14 spin-polarized electrons on Haldane's sphere at 2l = 30 with Coulomb repulsion in the n = 1 level

N = 14 spin-polarized electrons share the 31 orbitals of one Landau level on a sphere, a finite shell with l = 15. That is one flux quantum below the value 2l = (5/2) N − 4 of Jain's ν = 2/5 state. With n_m the number of pairs of angular momentum 2l − m (m odd), and Haldane's pseudopotentials V_m as coefficients,
H = 0.454 n₁ + 0.3531 n₃ + 0.2645 n₅ + 0.2244 n₇ + 0.2004 n₉ + 0.1841 n₁₁ + 0.1725 n₁₃ + 0.1637 n₁₅ + 0.1571 n₁₇ + 0.1519 n₁₉ + 0.148 n₂₁ + 0.145 n₂₃ + 0.1429 n₂₅ + 0.1414 n₂₇ + 0.1407 n₂₉.
These are the rounded values for 1/r (in units of e²/εℓ) in the n = 1 Landau level, with r the chord in magnetic lengths ℓ and radius √14. There is no neutralizing background. Bound the ground-state energy E.

Bounds are rounded outwards (lower ones down, upper ones up), and the certificate's constant down. Gaps come from the printed numbers.

The 15 numbers n_m ≥ 0 sum to 91. Spread evenly over the pair states they give 22.086, the mean energy of all 2.6×10⁸ states. The occupations 1110000000001111111110000000011 of the L_z orbitals give E ≤ 21.124. An unrestricted determinant (0.4 s) gives E ≤ 21.058. Gaps to the best upper bound are given as shares of the 1.028 gained below that mean.

Minimizing ⟨H⟩ over mean n_m, under conditions that every state obeys, bounds E from below. The rank-k density multipole has the square G_k = 14 + 2 Σ R_k(m) n_m ≥ 0, where the 6j symbol in R_k(m) = 31(−1)^m{15 15 30−m; 15 15 k} makes it a polynomial in x = (30 − m)(31 − m)/480 − 1: R₁ = x, R₂ = (480 x² + x − 160)/319.
With G₁ alone, the minimum 17.894 has n₉ = 70 and n₁₁ = 21, where R₁ ≈ −0.038, −0.208 and G₁ = 0. Dually, with rounded multipliers, every V_m ≥ 0.2039 + 0.0954 R₁, and Σ R_k n_m ≥ −7, so E ≥ 91·0.2039 − 7·0.0954 ≥ 17.887.
With G₁ and G₂ alone, the minimum 19.476 has n₅ = 157/7, n₇ ≈ 46.55 and n₂₉ ≈ 22.02, where R₂ ≈ −0.312, −0.467, 0.988 and G₁ = G₂ = 0. Dually, again with rounded multipliers, every V_m ≥ 0.2302 + 0.1501 R₁ + 0.0607 R₂, so E ≥ 91·0.2302 − 7·0.2108 ≥ 19.472.
With G₁, …, G₃ alone, the minimum 20.385 has n₁ ≈ 4.14, n₅ ≈ 45.73, n₁₇ ≈ 31.34 and n₁₉ ≈ 9.80, where R₃ ≈ 0.136, −0.426, 0.337, 0.139 and G₁ = G₂ = G₃ = 0.
With G₁, …, G₄ alone, the minimum 20.509 has n₁ ≈ 5.91, n₅ ≈ 40.41, n₁₅ ≈ 35.36, n₁₇ ≈ 2.23 and n₂₉ ≈ 7.08, where R₄ ≈ −0.174, −0.042, −0.286, −0.422, 0.958 and G₁ = G₂ = G₃ = G₄ = 0.
Each row gives the bound, and the multipole that its minimum violates most, both from unrounded n_m.
conditions | E ≥ | gap | worst multipole | time
G_k, k ≤ 1 | 17.894 | 308% | G₂ = −74 | <1 ms
G_k, k ≤ 2 | 19.476 | 154% | G₃ = −69 | <1 ms
G_k, k ≤ 3 | 20.385 | 65% | G₄ = −25 | 1 ms
G_k, k ≤ 4 | 20.509 | 53% | G₇ = −25 | 2 ms
G_k, k ≤ 5 | 20.509 | 53% | G₇ = −25 | 2 ms
G_k, k ≤ 6 | 20.509 | 53% | G₇ = −25 | 2 ms
G_k, k ≤ 8 | 20.527 | 52% | G₉ = −24 | 3 ms
G_k, k ≤ 10 | 20.539 | 50% | G₁₆ = −11 | 6 ms
G_k, k ≤ 12 | 20.539 | 50% | G₁₆ = −11 | 7 ms
G_k, k ≤ 16 | 20.557 | 49% | G₁₇ = −1.9 | 20 ms
G_k, k ≤ 20 | 20.558 | 49% | all ≥ 0 | 30 ms
Onsager's choice, subtracting the potential's own multipole expansion, gives 19.158 (gap 185%).

A rounded certificate for the full linear program subtracts
0.09455 G₁ + 0.05166 G₂ + 0.02086 G₃ + 0.00662 G₇ + 0.0042 G₈ + 0.00381 G₉ + 0.00114 G₁₄ + 0.00117 G₁₅ + 0.00149 G₁₆ + 0.0005 G₁₇
from H, leaving the constant −2.60400 and pair energies ≥ 0.25452. So E ≥ 91·0.25452 − 2.60400 ≥ 20.557. The best trial state's excess of 0.501 over that sits, by unrounded values, in G₂ (24%), G₁ (16%), G₃ (16%), G₇ (11%), G₈ (8%) and G₉ (8%), with the other 17% in smaller terms. The unrounded certificate, which isn't printed, proves the stronger 20.558.

For cubic O, O†O + OO† has no three-body part, so it constrains the n_m too. Its positivity for O = a†a†a† (T1: 41 blocks up to 5×5, 80 ms) gives 20.678 (gap 37%). Adding O = a†a†a (T2: 45 blocks up to 15×15, 0.3 s) gives 20.780 (gap 27%). In all, 20.780 ≤ E ≤ 21.058, with the lower bound from the run with T2, whose own certificate isn't printed.

The mean n_m for m ≤ 19 at each optimum, and the structure factor from all the unrounded n_m (uncertified):
m | x | spread evenly | linear program | + T1, T2 | best trial
1 | 0.81 | 11.55 | 7.43 | 6.96 | 8.01
3 | 0.58 | 10.76 | 0.26 | 6.55 | 8.87
5 | 0.35 | 9.98 | 28.95 | 17.67 | 12.00
7 | 0.15 | 9.20 | 7.38 | 11.84 | 11.68
9 | −0.04 | 8.42 | 9.71 | 7.87 | 9.65
11 | −0.21 | 7.63 | 2.88 | 5.47 | 7.16
13 | −0.36 | 6.85 | 0 | 4.81 | 5.75
15 | −0.50 | 6.07 | 8.61 | 5.54 | 5.69
17 | −0.62 | 5.28 | 5.91 | 6.52 | 5.44
19 | −0.73 | 4.50 | 9.15 | 6.49 | 4.89
G_k/14 for k = 1, …, 12, linear program: 0, 0, 0, 0.18, 3.01, 0.67, 0, 0, 0, 1.01, 1.66, 2.12.
+ T1, T2: 0.00, 0.05, 0.14, 0.53, 1.93, 0.69, 0.44, 0.42, 0.58, 0.90, 1.04, 0.97.
Best trial: 0.06, 0.17, 0.28, 0.89, 1.12, 0.60, 0.59, 0.68, 0.71, 0.70, 0.72, 0.73.

Adding ⟨H⟩ ≤ 21.058 and extremizing each quantity proves that every ground state has 2.73 ≤ ⟨n₁⟩ ≤ 11.40, 3.05 ≤ ⟨n₃⟩ ≤ 20.33, 0.79 ≤ ⟨G₅⟩ ≤ 30.78 and G₁ ≤ 3.04. As L(L + 1) = 240 G₁, its angular momentum is L ≤ 26, out of a possible 119.